The best order of 9 unequal ions in a quartic well

9 classical particles move on the x axis: 2 of kind A (charge q = 1, trap energy 0.25x⁴), 5 of kind B (charge q = 3, trap energy 0.75x⁴), 1 of kind C (charge q = 4, trap energy x⁴) and 1 of kind D (charge q = 6, trap energy 1.5x⁴). A pair at distance r adds qq′/r. Find the order in the ground state, and enclose its energy E₀.

Bounds, including the cost of other orders, are rounded outwards (lower ones down, upper ones up), and the closest rival's energy down and its slack up. Percentages come from the printed bounds.

In a fixed order each pair energy is convex in x′ − x, so it lies above its tangent at trial positions, a constant force qq′/r². The particles then decouple. With G the net force on one from the others, minimizing qx⁴/4 − Gx gives E ≥ E_trial − Σ [qx⁴/4 − Gx + ¾(G⁴/q)^(1/3)] for that whole order. Take ABCBBBDBA at −2.581, −2.08, −1.423, −0.759, −0.137, 0.497, 1.294, 2.069, 2.576. For each later particle, a row gives the distance, the pair energy and the force on that particle.
A₁ | 0.501, 5.98802, 11.952 | 1.158, 3.45423, 2.983 | 1.822, 1.64654, 0.904 | 2.444, 1.2275, 0.502 | 3.078, 0.97466, 0.317 | 3.875, 1.54839, 0.4 | 4.65, 0.64516, 0.139 | 5.157, 0.19391, 0.038
B₂ | 0.657, 18.26484, 27.8 | 1.321, 6.81302, 5.157 | 1.943, 4.63201, 2.384 | 2.577, 3.49243, 1.355 | 3.374, 5.33491, 1.581 | 4.149, 2.1692, 0.523 | 4.656, 0.64433, 0.138
C₃ | 0.664, 18.07229, 27.217 | 1.286, 9.33126, 7.256 | 1.92, 6.25, 3.255 | 2.717, 8.83327, 3.251 | 3.492, 3.43643, 0.984 | 3.999, 1.00025, 0.25
B₄ | 0.622, 14.46945, 23.263 | 1.256, 7.16561, 5.705 | 2.053, 8.76766, 4.271 | 2.828, 3.18246, 1.125 | 3.335, 0.89955, 0.27
B₅ | 0.634, 14.19558, 22.391 | 1.431, 12.57862, 8.79 | 2.206, 4.07978, 1.849 | 2.713, 1.10579, 0.408
B₆ | 0.797, 22.58469, 28.337 | 1.572, 5.72519, 3.642 | 2.079, 1.443, 0.694
D₇ | 0.775, 23.22581, 29.969 | 1.282, 4.68019, 3.651
B₈ | 0.507, 5.91716, 11.671
particle | G | qx³ | slack
A₁ | −17.235 | −17.193 | 4.3×10⁻⁵
B₂ | −26.986 | −26.997 | 1.5×10⁻⁶
C₃ | −11.43 | −11.526 | 0.00019
B₄ | −1.356 | −1.312 | 0.00019
B₅ | −0.033 | −0.008 | 0.0012
B₆ | 0.35 | 0.368 | 7.6×10⁻⁵
D₇ | 13.01 | 13 | 1.6×10⁻⁶
B₈ | 26.56 | 26.571 | 1.5×10⁻⁶
A₉ | 17.12 | 17.094 | 1.7×10⁻⁵
The rows' pair energies sum to 15.67841 + 41.35074 + 46.9235 + 34.48473 + 31.95977 + 29.75288 + 27.906 + 5.91716, and the trap adds 58.48534. The minimum for ABCBBBDBA is therefore in [292.4568, 292.4586].

trial for ABCBBBDBA | lower | upper | gap/E₀
equal spacing 0.6 from −2.5, matched to the equilibrium | 228 | 303 | 26%
equilibrium rounded to 0.1 | 261 | 294 | 11%
equilibrium rounded to 0.01 | 291.4 | 292.5 | 0.38%
equilibrium rounded to 0.001 | 292.4568 | 292.4586 | 0.00062%

The closest rival, ABDBBBBCA, taken at −2.578, −2.071, −1.297, −0.502, 0.13, 0.748, 1.345, 1.997, 2.563, has the unbalanced forces 0.006, −0.01, −0.023, 0.04, 0.021, −0.078, −0.018, 0.071, −0.011, so it can't go below its energy less its slack, 292.615 − 0.003 = 292.612. Certifying all 756 orders (up to reflection) at their equilibria, in interval arithmetic, took 1.5 s. The table has the lowest 14 and the highest two.
rank | order | spacings | E, at least
1 | ABCBBBDBA | 0.50, 0.66, 0.66, 0.62, 0.63, 0.80, 0.78, 0.51 | 292.4584
2 | ABDBBBBCA | 0.51, 0.77, 0.80, 0.63, 0.62, 0.60, 0.65, 0.57 | 292.615
3 | ABCBBBBDA | 0.50, 0.65, 0.66, 0.61, 0.62, 0.61, 0.77, 0.68 | 292.626
4 | ABBCBBDBA | 0.50, 0.59, 0.66, 0.69, 0.64, 0.80, 0.78, 0.51 | 292.645
5 | ACBBBBBDA | 0.56, 0.65, 0.59, 0.61, 0.62, 0.61, 0.77, 0.68 | 292.795
6 | ABBCBBBDA | 0.50, 0.59, 0.65, 0.68, 0.62, 0.62, 0.77, 0.68 | 292.799
7 | ABBBCBDBA | 0.50, 0.59, 0.59, 0.68, 0.71, 0.80, 0.78, 0.51 | 292.861
8 | AADBBBBCB | 0.35, 0.61, 0.77, 0.62, 0.62, 0.61, 0.65, 0.68 | 292.866
9 | AADBBBCBB | 0.35, 0.61, 0.78, 0.62, 0.63, 0.68, 0.65, 0.61 | 292.944
10 | ABBBBBCDA | 0.50, 0.59, 0.59, 0.61, 0.62, 0.69, 0.85, 0.68 | 292.956
11 | ABBBBCDBA | 0.50, 0.59, 0.59, 0.62, 0.70, 0.88, 0.78, 0.51 | 292.975
12 | ABBBBBDCA | 0.50, 0.59, 0.59, 0.61, 0.63, 0.81, 0.85, 0.57 | 292.987
13 | ABBBCBBDA | 0.50, 0.59, 0.59, 0.68, 0.69, 0.62, 0.77, 0.68 | 292.991
14 | ABBBBCBDA | 0.50, 0.59, 0.59, 0.61, 0.69, 0.69, 0.78, 0.68 | 293.009
755 | BBAABDBBC | 0.60, 0.40, 0.27, 0.42, 0.80, 0.80, 0.60, 0.67 | 296.47
756 | BAABBDBBC | 0.42, 0.27, 0.40, 0.60, 0.81, 0.80, 0.60, 0.67 | 296.51
The first equilibrium's energy is at most 292.4585. So 292.4584 ≤ E₀ ≤ 292.4585, and the ground state is ABCBBBDBA. Any inequivalent order costs at least 0.15 more, about 0.051% of E₀.